A bound from hypervirial identities for a quadratic-plus-quartic potential in three dimensions

(a) A particle in three dimensions has H = −∇² + V with V = 2r⁴ − 4r² (ħ²/2m = 1). E₀ is its lowest energy with angular momentum ℓ = 2. Bound E₀ from below using only the relations between the moments of an eigenstate.
(b) As in (a), with ℓ = 3.

Bounds are rounded outwards (lower ones down, upper ones up). Gaps and percentages come from the rounded numbers as printed.

(a) Writing ψ = r²Yf(r), with Y a spherical harmonic, makes f a radial function in 7 dimensions, with ∇²f = f″ + 6f′/r and weight r⁶.

In an eigenstate the commutator of H with rⁿ⁺¹ d/dr averages to zero. Eliminating f′² by the equation of motion leaves E⟨rⁿ⟩ = ⟨rⁿV + rⁿ⁺¹V′/(2n + 2)⟩ − (n(n − 5)(n + 5)/(4(n + 1)))⟨rⁿ⁻²⟩. A combination of these reads E⟨w⟩ = ⟨wU⟩, and if its weight w(r) is positive then E ≥ inf U.

Here
  n = 2: E⟨r²⟩ = ⟨10r⁶/3 − 16r⁴/3 + 7/2⟩
The weight w = r² gives wU = 10r⁶/3 − 16r⁴/3 + 7/2, and
  r²(U − 7/6) = 10r⁶/3 − 16r⁴/3 − 7r²/6 + 7/2 = (r² − 7/6)²(10r²/3 + 22/9) + 14/81 ≥ 0
so E₀ ≥ 7/6 > 1.166.

Upper bound. The mean energy of any trial state is at least E₀. The state f = e^(−ar²/2) has ⟨rⁿ⁺²⟩/⟨rⁿ⟩ = (n + 7)/(2a), and kinetic energy 7a/2. So ⟨H⟩ = 7a/2 + 63/(2a²) − 14/a, which has a minimum near a = 2.12, and a = 2 gives E₀ ≤ 7 + 63/8 − 7 = 63/8 = 7.875.

A more flexible state does better. Take f = (1 + 2r²)φ with φ = e^(−3r²/2), so that f′/φ = r − 6r³. Averaging over the normalized φ², ⟨rⁿ⁺²⟩/⟨rⁿ⟩ = (n + 7)/6, so ⟨r²⟩ = 7/6, ⟨r⁴⟩ = 7/4, ⟨r⁶⟩ = 77/24 and ⟨r⁸⟩ = 1001/144. Then
  norm = ⟨4r⁴ + 4r² + 1⟩ = 7 + 14/3 + 1 = 38/3
  kinetic = ⟨36r⁶ − 12r⁴ + r²⟩ = 231/2 − 21 + 7/6 = 287/3
  potential = ⟨8r⁸ − 8r⁶ − 14r⁴ − 4r²⟩ = 1001/18 − 77/3 − 49/2 − 14/3 = 7/9
and E₀ ≤ (287/3 + 7/9)/(38/3) = 434/57 < 7.615.

So 1.166 ≤ E₀ ≤ 7.615, a gap of 67% of the height above the bottom of the well (9.58). Numerically (uncertified) E₀ ≈ 7.5756. On the same scale the lower bound misses it by 67%, and the upper bounds 7.875 and 7.615 by 3.1% and 0.41%.

(b) Writing ψ = r³Yf(r), with Y a spherical harmonic, makes f a radial function in 9 dimensions, with ∇²f = f″ + 8f′/r and weight r⁸.

Eliminating f′² by the equation of motion leaves E⟨rⁿ⟩ = ⟨rⁿV + rⁿ⁺¹V′/(2n + 2)⟩ − (n(n − 7)(n + 7)/(4(n + 1)))⟨rⁿ⁻²⟩.

Here
  n = 2: E⟨r²⟩ = ⟨10r⁶/3 − 16r⁴/3 + 15/2⟩
The weight w = r² gives wU = 10r⁶/3 − 16r⁴/3 + 15/2, and
  r²(U − 22/5) = 10r⁶/3 − 16r⁴/3 − 22r²/5 + 15/2 = (10/3)r²(r² − 7/5)² + 4(r² − 41/30)² + 13/450 ≥ 0
so E₀ ≥ 22/5 = 4.4.

Upper bound. Take f = φ = r^(3/2) e^(−3r²/2), so that f′/φ = 3/(2r) − 3r. Averaging over the normalized φ², ⟨rⁿ⁺²⟩/⟨rⁿ⟩ = (n + 12)/6, so ⟨1/r²⟩ = 3/5, ⟨r²⟩ = 2 and ⟨r⁴⟩ = 14/3. Then
  kinetic = ⟨9r² − 9 + 9/(4r²)⟩ = 18 − 9 + 27/20 = 207/20
  potential = ⟨2r⁴ − 4r²⟩ = 28/3 − 8 = 4/3
and E₀ ≤ 207/20 + 4/3 = 701/60 < 11.684.

So 4.400 ≤ E₀ ≤ 11.684, a gap of 54% of the height above the bottom of the well (13.6). Numerically (uncertified) E₀ ≈ 11.6279. On the same scale the lower bound misses it by 53%, and the upper by 0.41%.